The best shape of cluster for the mass-imbalanced Hubbard model on the triangular lattice at n = 3/4

Spin-½ electrons move on an infinite two-dimensional lattice. The bond vectors, in the lattice basis, are (1,0), (0,1), (1,1). Each site has six bonds.

  H = Σ_bonds [−t↑ T↑_ij − t↓ T↓_ij] + Σ_sites U d_i,

with T↑_ij = c†_i↑ c_j↑ + h.c., T↓_ij = c†_i↓ c_j↓ + h.c., n_i = n_i↑ + n_i↓ and d_i = n_i↑ n_i↓. Here t↑ = 1, t↓ = 0.4 and U = 6. There are n = 3/4 electrons per site, with any magnetization, and e is the ground-state energy per site.

Which of these clusters of six sites gives the highest lower bound on e? Sites are named by position, so 10 is the site at (1,0).
  (a) 01 02 10 11 13 22
  (b) 01 02 10 11 22 23
  (c) 02 10 11 12 22 33
  (d) 00 01 02 10 11 20
  (e) 00 01 02 11 21 22
  (f) 01 10 11 12 13 22
  (g) 00 01 02 10 11 12
  (h) 00 01 10 11 12 21
  (i) 00 01 02 11 12 22

Bounds are rounded outwards (lower ones down, upper ones up). Gaps come from the printed numbers.

Averaging a ground state over the lattice's symmetries keeps its energy and gives equivalent terms equal means. So if a cluster operator h has the same total coefficient, for each type of term, as one cell of H − μ Σ n_i, then e − 0.75μ = ⟨h⟩, which is at least the lowest level λ of h over all sectors of particle number and Sᶻ. Each bound has its own best μ, and a cluster's means refer to a mixture of the lowest states of h with the right density. A cell has three bonds, so with the sites numbered as listed, equal weights are:
cluster | bonds | shape | weight of a bond | of a site
(a) | 12 14 25 34 46 | tree | 3/5 | 1/6
(b) | 12 14 34 45 56 | tree | 3/5 | 1/6
(c) | 14 23 34 35 45 56 | triangle, three dangling sites | 1/2 | 1/6
(d) | 12 14 15 23 25 45 46 | two triangles, two dangling sites | 3/7 | 1/6
(e) | 12 14 23 24 45 46 56 | two triangles, one dangling site | 3/7 | 1/6
(f) | 13 14 23 34 36 45 46 | two triangles, two dangling sites | 3/7 | 1/6
(g) | 12 14 15 23 25 26 36 45 56 | four triangles | 1/3 | 1/6
(h) | 12 13 14 24 25 34 36 45 46 | four triangles | 1/3 | 1/6
(i) | 12 14 23 24 25 35 45 46 56 | four triangles | 1/3 | 1/6

Upper bounds come from trial states. Uncorrelated sites, filled at random so as to minimize just the on-site terms, have energy 0. A Hartree–Fock state in a tripled cell (local spins up to 0.41, a net spin of 0.04 per site, densities that differ by up to 0.34 on equivalent sites) gives e ≤ −0.7937. Separate strips holding 5/6 of the bonds, in matrix-product states of bond dimension 120, give e ≤ −0.8059. A gap is the distance from a lower bound to −0.8059, relative to the energy 0.8059 gained over the uncorrelated sites.

Each bound is at its best μ. N lists the particle numbers in one optimal mixture, with uncertified probabilities.
cluster | equal weights | optimized weights | gap | N | seconds
(a) | −1.9725 | −1.7986 | 123% | 4 (0.506), 5 (0.488), 6 (0.006) | 1
(b) | −2.0846 | −1.7911 | 122% | 4 (0.50), 5 (0.50) | 0.9
(c) | −1.8458 | −1.6557 | 105% | 4 (0.50), 5 (0.50) | 0.7
(d) | −1.7308 | −1.5172 | 88% | 4 (0.50), 5 (0.50) | 1
(e) | −1.7749 | −1.5444 | 92% | 4 (0.50), 5 (0.50) | 1
(f) | −1.5935 | −1.4355 | 78% | 4 (0.50), 5 (0.50) | 0.9
(g) | −1.4679 | −1.3699 | 70% | 4 (0.50), 5 (0.50) | 0.9
(h) | −1.4610 | −1.3403 | 66% | 4 (0.50), 5 (0.50) | 0.7
(i) | −1.4707 | −1.3537 | 68% | 4 (0.50), 5 (0.50) | 0.5

Cluster (h) is best either way. Here a cluster with more bonds always gives the better optimized bound. Reweighting helps (b) most, by 0.2935.

The weights of (a), at μ = 1.01, round to
  h = −0.11 T↓_12 − 0.41 T↓_14 − 0.01 T↓_25 − 0.67(T↓_34 + T↓_46)/2 − 0.15 T↑_12 − 1.03 T↑_14 − 0.04 T↑_25 − 1.78(T↑_34 + T↑_46)/2 + 1.14 d_1 + 0.23 d_2 + 1.11(d_3 + d_6)/2 + 3.52 d_4 − 0.16 n_1 − 0.01 n_2 − 0.22(n_3 + n_6)/2 − 0.62 n_4.
With 0, 1, 2, … electrons the lowest levels are about 0.00, −2.02, −2.42, −2.546, −2.558, −2.557, −2.555, −2.514, −2.24, −1.84, −1.18, 0.22, 3.98. The proved minimum gives e ≥ −2.5576 + 1.01 × 0.75 = −1.8001. A separate certificate, not shown, has less rounded coefficients, and its own minimum over all particle numbers gives −1.7986.

The weights of (i), at μ = 1.35, round to
  h = −0.85(T↓_12 + T↓_14 + T↓_23 + T↓_35 + T↓_46 + T↓_56)/6 − 0.35(T↓_24 + T↓_25 + T↓_45)/3 − 1.44(T↑_12 + T↑_14 + T↑_23 + T↑_35 + T↑_46 + T↑_56)/6 − 1.56(T↑_24 + T↑_25 + T↑_45)/3 + 1.07(d_1 + d_3 + d_6)/3 + 4.93(d_2 + d_4 + d_5)/3 − 0.06(n_1 + n_3 + n_6)/3 − 1.29(n_2 + n_4 + n_5)/3.
The levels are about 0.00, −1.61, −2.13, −2.26, −2.366, −2.366, −2.27, −1.92, −1.48, −0.99, −0.25, 1.53, 3.30. The proved minimum gives e ≥ −2.3664 + 1.35 × 0.75 = −1.3539. A separate certificate with less rounded coefficients gives −1.3537.

For (h), at μ = 1.35, h is the sum over rows of the coefficient times the average of the operators.
operators | equal share | mean at equal shares (uncertified) | optimized coefficient, rounded
T↑_ij, total −3:
  T↑_12, T↑_13 | 2/9 | 0.45 | −0.46
  T↑_14 | 1/9 | 0.28 | −0.55
  T↑_24, T↑_34 | 2/9 | 0.38 | −0.99
  T↑_25, T↑_36 | 2/9 | 0.57 | −0.16
  T↑_45, T↑_46 | 2/9 | 0.45 | −0.84
T↓_ij, total −1.2:
  T↓_12, T↓_13 | 2/9 | 0.25 | −0.23
  T↓_14 | 1/9 | 0.38 | −0.15
  T↓_24, T↓_34 | 2/9 | 0.48 | −0.33
  T↓_25, T↓_36 | 2/9 | 0.38 | −0.07
  T↓_45, T↓_46 | 2/9 | 0.30 | −0.42
d_i, total 6:
  d_1 | 1/6 | 0.04 | 0.95
  d_2, d_3 | 1/3 | 0.06 | 1.37
  d_4 | 1/6 | 0.07 | 3.21
  d_5, d_6 | 1/3 | 0.04 | 0.47
n_i, total −1.35:
  n_1 | 1/6 | 0.79 | −0.22
  n_2, n_3 | 1/3 | 0.73 | −0.33
  n_4 | 1/6 | 0.69 | −0.75
  n_5, n_6 | 1/3 | 0.78 | −0.05
The levels are about 0.00, −1.68, −2.12, −2.27, −2.353, −2.353, −2.28, −2.11, −1.78, −1.27, −0.56, 0.41, 3.30. The proved minimum gives e ≥ −2.3535 + 1.35 × 0.75 = −1.3410. A separate certificate with less rounded coefficients gives −1.3403. Equal weights let ⟨T↑_25⟩ exceed ⟨T↑_14⟩ by 0.29, and the optimum brings both to about 0.40.

The gap 0.5344 of (h) splits among the terms of H by the difference of their uncertified means:
term | coefficient per site | mean in the bound | in the best trial state | part of the gap
T↑_ij | −3 | 0.3988 | 0.2451 | 0.461
T↓_ij | −1.2 | 0.3427 | 0.2217 | 0.145
d_i | 6 | 0.0446 | 0.0326 | −0.072

Two shapes can share H, each adding its own λ. Pairing (h) with (a), (b), (c), (d), (e), (f), (g) or (i) gains nothing at this precision.

Result: −1.3403 ≤ e ≤ −0.8059, a gap of 66%. The lower bound comes from the separate certificate for cluster (h). The best mean-field energy found, −0.7937, is too high by 0.0122 to 0.5466.

With U tripled, the optimized bounds become (a) −1.4568, (b) −1.4573, (c) −1.2821, (d) −1.1671, (e) −1.2415, (f) −1.1320, (g) −1.0708, (h) −1.0746 and (i) −1.0702, so now (i) is best.